The monomer–dimer gas on a two-dimensional net with coordination 2, 3, 4 and 5

The infinite net has sites A, B, C and D in each cell (r₁,r₂). The bonds are A–B, A–C(−1,0), B–B(0,1), B–D, B–D(0,−1), C–D, C–D(0,−1) and their translates, where a bare letter means cell 0. Dimers cover bonds, no two sharing a site, with activity z = 1/4. Bound the pressure p = lim (ln Z)/N per site.

Bounds are rounded outwards (lower ones down, upper ones up). Gaps and percentages come from the printed numbers.

By Heilmann–Lieb the matching polynomial's roots are real, with squares x ≤ 4(5 − 1) = 16. So p is the mean of g(x) = ½ ln(1 + (1/4)x), whose derivatives alternate in sign. By Godsil, ⟨xᵏ⟩ counts closed walks of length 2k on the tree of self-avoiding paths.

From A, the paths of 1, 2, … steps number 2, 6, 20, 54, 126, and the closed walks of 2, 4, … steps 2, 2² + 4 + 2 = 10, 2³ + 2×2×6 + 4² + 2² + 20 = 72, then 614 and 5684.
From B, the paths of 1, 2, … steps number 5, 15, 36, 82, 196, and the closed walks of 2, 4, … steps 5, 5² + 1 + 2×4 + 2×3 = 40, 5³ + 2×5×15 + 1² + 2×4² + 2×3² + 36 = 362, then 3456 and 33986.
From C, the paths of 1, 2, … steps number 3, 7, 24, 64, 158, and the closed walks of 2, 4, … steps 3, 3² + 1 + 2×3 = 16, 3³ + 2×3×7 + 1² + 2×3² + 24 = 112, then 912 and 8110.
From D, the paths of 1, 2, … steps number 4, 12, 30, 78, 188, and the closed walks of 2, 4, … steps 4, 4² + 2×4 + 2×2 = 28, 4³ + 2×4×12 + 2×4² + 2×2² + 30 = 230, then 2056 and 19334.
With one ring of 3 bonds per cell, the mean first departs from that on the tree of all non-reversing paths at k = 3: 391/2 − 6×1/4 = 194.

For k = 0, 1, …, the moments mₖ = ⟨xᵏ⟩ begin 1, 7/2, 47/2, 194, 3519/2, 33557/2, 164881, 1652532. The means of (16 − x)xᵏ begin 25/2, 65/2, 182, 2689/2, 22747/2, 103575.

A Gauss, Radau or Lobatto rule replaces the spectrum by a few weighted nodes with the same moments up to order K, fixing none, one or both ends of x's range as nodes. The others are the roots of a polynomial that is orthogonal under the weight which vanishes at those ends. The rule integrates a Hermite interpolant of g, whose remainder has one sign, so rules with a node at 0 give lower bounds and the others upper bounds.
K = 1: Lobatto gives (25/32) g(0) + (7/32) g(16), so p ≥ 0.176.
   Gauss gives g(7/2), so p ≤ 0.315.
K = 2: Radau gives (45/94) g(0) + (49/94) g(47/7), so p ≥ 0.256.
   Radau gives (125/134) g(13/5) + (9/134) g(16) ≈ 0.234 + 0.054, so p ≤ 0.288.
K = 3: Lobatto gives (375/896) g(0) + (125/224) g(28/5) + (3/128) g(16) ≈ 0 + 0.24427 + 0.01886, so p ≥ 0.2631.
   Gauss, from the roots of 15x² − 149x + 169, gives 0.7003 g(1.306) + 0.2997 g(8.627) ≈ 0.0989 + 0.1723, so p ≤ 0.2712.
K = 4: Radau, from the roots of 507x² − 6397x + 14849, gives 0.2946 g(0) + 0.49928 g(3.0665) + 0.20615 g(9.5508) ≈ 0 + 0.14206 + 0.12577, so p ≥ 0.2678.
   Radau, from the roots of 4875x² − 43565x + 42289, gives 0.653040 g(1.10812) + 0.3396 g(7.828) + 0.007373 g(16) ≈ 0.07985 + 0.18409 + 0.00593, so p ≤ 0.2699.
K = 5: Lobatto, from the roots of 42289x² − 499759x + 1049187, gives 0.2722 g(0) + 0.4921307 g(2.730077) + 0.2335533 g(9.087630) + 0.002125 g(16) ≈ 0 + 0.1280259 + 0.1384239 + 0.0017100, so p ≥ 0.26815.
   Gauss, from the roots of 2187x³ − 33447x² + 122191x − 65942, gives 0.499296 g(0.650597) + 0.341422 g(4.62719) + 0.15928 g(10.016) ≈ 0.037622 + 0.131213 + 0.099861, so p ≤ 0.26870.
K = 6: Radau, from the roots of 65942x³ − 1194709x² + 6033903x − 7442321, gives 0.2159 g(0) + 0.4219236 g(1.828759) + 0.2326606 g(5.995804) + 0.1295458 g(10.29301) ≈ 0 + 0.0794292 + 0.1065436 + 0.0824867, so p ≥ 0.26845.
   Radau, from the roots of 2284634x³ − 33149579x² + 111644497x − 53353055, gives 0.4681 g(0.5708) + 0.3523 g(4.201) + 0.17898 g(9.7377) + 0.0006168 g(16) ≈ 0.03122 + 0.12647 + 0.11042 + 0.00050, so p ≤ 0.26861.

Gaps are relative to the last row's midpoint, p ≈ 0.269, and some odd K are skipped.
K | p ≥ | p ≤ | gap/p
6 | 0.26845 | 0.26861 | 0.059%
7 | 0.268482 | 0.268524 | 0.016%
8 | 0.268504 | 0.268517 | 0.0048%
10 | 0.2685085 | 0.2685096 | 0.00041%
12 | 0.268508902 | 0.268508990 | 3.3×10⁻⁵%
These rules and 15 exact moments took 0.6 s. The Mayer series begins 7/16 − 47/128 + 97/192 − 3519/4096 ≈ −0.2836, with growing terms from the second on. At K = 8, knowing only x ≤ 32 gives p ≤ 0.268521, and having no ceiling p ≤ 0.268524, which multiply the gap by 1.3 and 1.5.

The covered share of the sites is ρ = ⟨zx/(1 + zx)⟩. Its derivatives in x alternate too, and the rules without the top node are Padé approximants. These are the first few.
ρ ≤ 7z/(2 + 7z) ≤ 0.4667
ρ ≥ 49z/(14 + 94z) ≥ 0.3266
ρ ≤ (105z + 338z²)/(30 + 298z + 338z²) ≤ 0.3772
ρ ≥ (3549z + 20950z²)/(1014 + 12794z + 29698z²) ≥ 0.3619
ρ ≤ (15309z + 131340z² + 131884z³)/(4374 + 66894z + 244382z² + 131884z³) ≤ 0.3668
K = 12 gives 0.3655933 ≤ ρ ≤ 0.3655946. The Bethe approximation, which ignores rings, gives p ≈ 0.26870, and that lies 0.071% of p above the upper bound.